Young-diagram inequalities for an SU(3) strip with three sites, one triangle and one pentagon per cell

For each n ∈ ℤ, the sites aₙ, bₙ and cₙ have three states (colours), P swaps two sites, and

H = Σₙ [2 [P(aₙ, bₙ) + P(aₙ, cₙ) + P(cₙ, aₙ₊₁)] + 3 [P(bₙ, bₙ₊₁) + P(cₙ, cₙ₊₁)]].

Bound the ground-state energy per cell, e, in exact rationals.

Bounds and percentage ranges are rounded outwards (lower ends down, upper ends up), but values after ≈ are rounded to the nearest. The gap and percentages come from the printed bounds.

Averaged over n, let x = ⟨P(aₙ, bₙ)⟩, y = ⟨P(aₙ, cₙ) + P(cₙ, aₙ₊₁)⟩/2, z = ⟨P(bₙ, bₙ₊₁)⟩ and u = ⟨P(cₙ, cₙ₊₁)⟩, so that e = 2x + 4y + 3z + 3u. A block here is two groups of sites, with one coupling inside each and one between them. The sum P(A) of all swaps in a group equals Σ(column − row) over the boxes of its Young diagram, which has at most three rows and is written by row lengths. The swaps across are P(A; B) = P(A ∪ B) − P(A) − P(B), and α⊗β → γ gives the diagrams of A, B and A ∪ B. A block's lowest level, averaged over its images under the lattice's symmetries, is a linear inequality on the means, and a linear program combines these.

Single bonds give x ≥ −1, y ≥ −1, z ≥ −1 and u ≥ −1, so e ≥ −2 − 4 − 3 − 3 = −12. Such blocks of three gain nothing in x, y, z and u alone.

Blocks of four sites:
- P(c₁, b₂, c₂; a₂) is least for [21]⊗[1] → [211], at −2 − 0 = −2, so x + 2y ≥ −2 (the last optimum had −3).
- P(b₁, a₂, b₃; b₂) is least for [21]⊗[1] → [211], at −2 − 0 = −2, so x + 2z ≥ −2 (was −3).
- P(c₁, a₂, c₃; c₂) is least for [21]⊗[1] → [211], at −2 − 0 = −2, so y + 2u ≥ −2 (was −3).
- P(c₁, a₂, a₃; c₂) is least for [21]⊗[1] → [211], at −2 − 0 = −2, so 2y + u ≥ −2 (was −3).
Then e = (1/2)(x + 2y) + (3/2)(x + 2z) + (y + 2u) + (2y + u) ≥ −1 − 3 − 2 − 2 = −8. An optimal point is x = −2/3, y = −2/3, z = −2/3, u = −2/3.

Blocks of five sites:
- P(c₁, a₂, a₃, c₃; c₂) is least for [22]⊗[1] → [221], at −2 − 0 = −2, tied with [31]⊗[1] → [311], so y + u ≥ −1 (was −4/3).
Then e = (1/2)(x + 2y) + (3/2)(x + 2z) + 3(y + u) ≥ −1 − 3 − 3 = −7. An optimal point is x = −1, y = −1/2, z = −1/2, u = −1/2. Such blocks of six gain nothing in x, y, z and u alone.

Bring in the uncoupled p = ⟨P(aₙ, bₙ₊₁) + P(bₙ, aₙ₊₁)⟩/2, q = ⟨P(aₙ, aₙ₊₁)⟩, r = ⟨P(aₙ, bₙ₊₂) + P(bₙ, aₙ₊₂)⟩/2 and t = ⟨P(bₙ, bₙ₊₂)⟩, which must cancel in the end:
- P(c₁, b₂, c₂, a₃; a₂) is least for [22]⊗[1] → [221], at −2 − 0 = −2, tied with [31]⊗[1] → [311], so x + 2y + q ≥ −2.
- 3P(b₁, a₂, a₃; b₂, b₃) + P(b₁, a₂, a₃) + 3P(b₂, b₃) is least for [21]⊗[11] → [221], at 3(−2 − 0 + 1) + 0 + 3×(−1) = −6, tied with [21]⊗[2] → [221] and [3]⊗[11] → [311], so 6x + 6z + 7p + q + r + 3t ≥ −6.
- 3P(b₁, a₂, b₃; b₂) − P(b₁, a₂, b₃) is least for [21]⊗[1] → [211], at 3(−2 − 0) − 0 = −6, tied with [3]⊗[1] → [31], so 3x + 6z − 2p − t ≥ −6.
- 2P(a₁, a₂; c₁) − P(a₁, a₂) is least for [11]⊗[1] → [111], at 2(−3 + 1) − (−1) = −3, tied with [2]⊗[1] → [21], so 4y − q ≥ −3.
- −2P(b₁, b₂; a₃) + P(b₁, b₂) is least for [11]⊗[1] → [21], at −2(0 + 1) + (−1) = −3, tied with [2]⊗[1] → [3], so z − 2p − 2r ≥ −3.
Then e = (23/196)(x + 2y) + (9/196)(x + 2y + q) + (6/49)(6x + 6z + 7p + q + r + 3t) + (18/49)(3x + 6z − 2p − t) + 3(y + u) + (33/196)(4y − q) + (3/49)(z − 2p − 2r) ≥ −23/98 − 9/98 − 36/49 − 108/49 − 3 − 99/196 − 9/49 = −1363/196 ≈ −6.9541. An optimal point is x = −1/2, y = −3/4, z = −36/49, u = −1/4, p = 103/294, q = 0, r = 115/147, t = −179/294.

All two-group blocks of up to six among seven consecutive sites (ordered a₁, b₁, c₁, a₂, …), with 13 unknowns, give e ≥ −1960/283 ≈ −6.9258 from 10 inequalities, a separate certificate that is not printed. The uncoupled p, q, r and t were picked with hindsight, by trying subsets of the means in this program's certificate.

From above, take products of antisymmetrized blocks. A swap is −1 inside one, and between blocks its mean is the chance of equal colours. Periods of 1, 2, 3 and 4 cells were searched.
- Single sites, repeated every two cells: give colour 1 to a₁, a₂, colour 2 to b₁, c₁ and colour 3 to b₂, c₂. Then x = 0, y = 0, z = 0 and u = 0, so e ≤ 0.
- Pairs, repeated every four cells: antisymmetrize b₁b₂ in colours {1, 2}, c₂c₃ in colours {1, 3}, b₃b₄ in colours {1, 3} and c₄c₅ in colours {1, 2}; give colour 2 to a₃, a₄ and colour 3 to a₁, a₂. Then x = 0, y = (6×0 + 2×1/2)/8 = 1/8, z = (−2×1 + 2×1/4)/4 = −3/8 and u = (2×1/4 − 2×1)/4 = −3/8, so e ≤ −7/4 = −1.75.
- Up to three sites, repeated every two cells: antisymmetrize b₁a₂b₂ in a singlet and c₂a₃c₃ in a singlet. Then x = (1/3 − 1)/2 = −1/3, y = (2×1/3 − 2×1)/4 = −1/3, z = (−1 + 1/3)/2 = −1/3 and u = (1/3 − 1)/2 = −1/3, so e ≤ −4.

Numerically, weighted clusters of 9 sites certify e ≥ −6.463 (0.7 s for the best cluster tried), and a matrix-product state of bond dimension 32 certifies e ≤ −5.521 (6 s). The gap between the rational bounds −1960/283 (from all two-group blocks) and −4 is 2.926, about 31% of the best upper bound's depth below the infinite-temperature energy of 4. By the numerical bounds, the rational lower bound's own error is 15 to 49% of that gap.

The matrix-product state has x = −0.479, y = −0.493, z = −0.497, u = −0.367, p = 0.150, q = 0.471, r = 0.361 and t = 0.370 (uncertified).

With coupling J on the z and u bonds, e = 2x + 4y + Jz + Ju. Leaving out the uncoupled pairs, the inequalities above give:

J | optimal x, y, z, u | e ≥
0 to 4 | −1, −1/2, −1/2, −1/2 | −4 − J
4 to 8 | 0, 0, −1, −1 | −2J